How much charge puts LiHe⁴⁺'s 2pπ level at −2?

An electron in ℝ³ has H = −½Δ − λ(3/r_A + 2/r_B) in atomic units, with A and B fixed 1.5 apart. 2pπ is the lowest level with axial angular momentum 1. We enclose the coupling λ at which its energy is −2.

Bounds are rounded outwards (lower ones down, upper ones up), and the denominator ⟨P·WP⟩ is rounded down. Gaps come from the printed bounds.

Put ξ = (r_A+r_B)/1.5, η = (r_B−r_A)/1.5 and ψ = (x+iy)e^(−1.5ξ)P(ξ,η), with AB along z. Times 2r_Ar_B, the equation becomes LP = λWP, with W = 7.5ξ + 1.5η ≥ 6 and
LP = −(ξ²−1)(P_ξξ − 3P_ξ) − 4ξ(P_ξ − 1.5P) − (1−η²)(P_ηη − 2.25P) + 4ηP_η.
L is symmetric for the weight [(ξ²−1)(1−η²)]e^(−3ξ), under which ξ and η are independent, with ⟨ξ⟩ = 7/4, ⟨ξ²⟩ = 10/3, ⟨ξ³⟩ = 251/36, ⟨ξ⁴⟩ = 145/9, ⟨η²⟩ = 1/5, ⟨η⁴⟩ = 3/35, ⟨η⁶⟩ = 1/21 and ⟨η⁸⟩ = 1/33.

λ is the lowest eigenvalue of this problem, and Temple's bound needs a floor ρ under the second. The values of 1/λ are the eigenvalues of the attraction relative to −½Δ + 2. For one charge Z they are (1/2)Z times 1/2 (once), 1/3, 1/4, …, from hydrogen's levels at m = 1. By Weyl's inequality, the sum's second is at most A's second plus B's first. So 1/λ₂ ≤ (3/2)(1/3) + (1)(1/2), and ρ = 1 will do. Adding the two top ones already gives λ ≥ 4/5.

L acts as
L(1) = 2.25 + 6ξ − 2.25η²,
L(η) = 6.25η + 6ξη − 2.25η³,
L(ξ) = −3 − 1.75ξ + 9ξ² − 2.25ξη²,
L(η²) = −2 + 12.25η² + 6ξη² − 2.25η⁴,
so P = 6 + ξ + 3η + 2η² has LP = 6.5 + 34.25ξ + 18.75η + 9ξ² + 18ξη + 11η² + 9.75ξη² − 6.75η³ − 4.5η⁴ and WP = 45ξ + 9η + 7.5ξ² + 24ξη + 4.5η² + 15ξη² + 3η³.
Then ⟨P·LP⟩/⟨P·WP⟩ ≈ 879.3238/951.4095, the mean, is between 0.92423 and 0.92424, so λ ≤ 0.92424. The residual f = LP − 0.92WP is
6.5 − 7.15ξ + 10.47η + 2.1ξ² − 4.08ξη + 6.86η² − 4.05ξη² − 9.51η³ − 4.5η⁴.
Averaged over η, f² is about 65.941 − 131.05ξ + 98.883ξ² − 33.432ξ³ + 4.4100ξ⁴, and its exact coefficients give ⟨f²⟩ ≤ 4.18. The variance is at most ⟨f²/W⟩/⟨P·WP⟩, and W ≥ 6 puts that under 4.18/(6×951.4095) ≤ 0.000733. Temple's bound, mean − variance/(ρ − mean), is λ ≥ 0.92423 − 0.000733/(1 − 0.92424) ≥ 0.9145.

Goerisch's device recovers what W ≥ 6 wastes: for any polynomial w, ⟨f²/W⟩ ≤ 2⟨fw⟩ − ⟨Ww²⟩ + ⟨(f−Ww)²⟩/6. From 0.697 at w = 0, the best w of degrees (0,1) in ξ and η gives 0.577 (λ ≥ 0.91622), (1,2) gives 0.388 (λ ≥ 0.91884), (1,4) gives 0.307 (λ ≥ 0.91997), (2,6) gives 0.254 (λ ≥ 0.92070) and (4,8) gives 0.243 (λ ≥ 0.92085).

At w = 0, dropping any term but the 6 from 6 + ξ + 3η + 2η² leaves [0.850, 0.933] without 3η, [0.876, 0.927] without ξ and [0.863, 0.927] without 2η².

Lehmann's method maximizes Temple's bound over all P of given degrees in ξ and η, still with ρ = 1. The small w has the same degrees as P, and the large w, which the gap refers to, one more in ξ and two more in η. Each row raises whichever degree turns out to help more.
degrees | λ ≥ (small w) | λ ≥ (large w) | λ ≤ | gap/λ | time
(0,0) | 0.764 | 0.848 | 0.938 | 9.7% | 4 ms
(1,0) | 0.818 | 0.881 | 0.935 | 5.8% | 5 ms
(1,1) | 0.873 | 0.900 | 0.927 | 2.9% | 8 ms
(1,2) | 0.9198 | 0.9218 | 0.9240 | 0.24% | 20 ms
(1,3) | 0.92226 | 0.92302 | 0.92392 | 0.097% | 30 ms
(2,3) | 0.92350 | 0.92367 | 0.92387 | 0.022% | 70 ms
(2,4) | 0.923725 | 0.923787 | 0.923864 | 0.0083% | 0.1 s
(3,4) | 0.923839 | 0.923849 | 0.923861 | 0.0013% | 0.2 s
(4,4) | 0.9238533 | 0.9238567 | 0.9238604 | 0.00040% | 0.3 s

By scaling, charges 3 and 2 at the distance 1.5λ have the energy (−2)/λ². By the virial theorem, distance times energy falls as they part, so LiHe⁴⁺ at 1.5 has 2pπ below (−2)/0.923861 ≤ −2.164.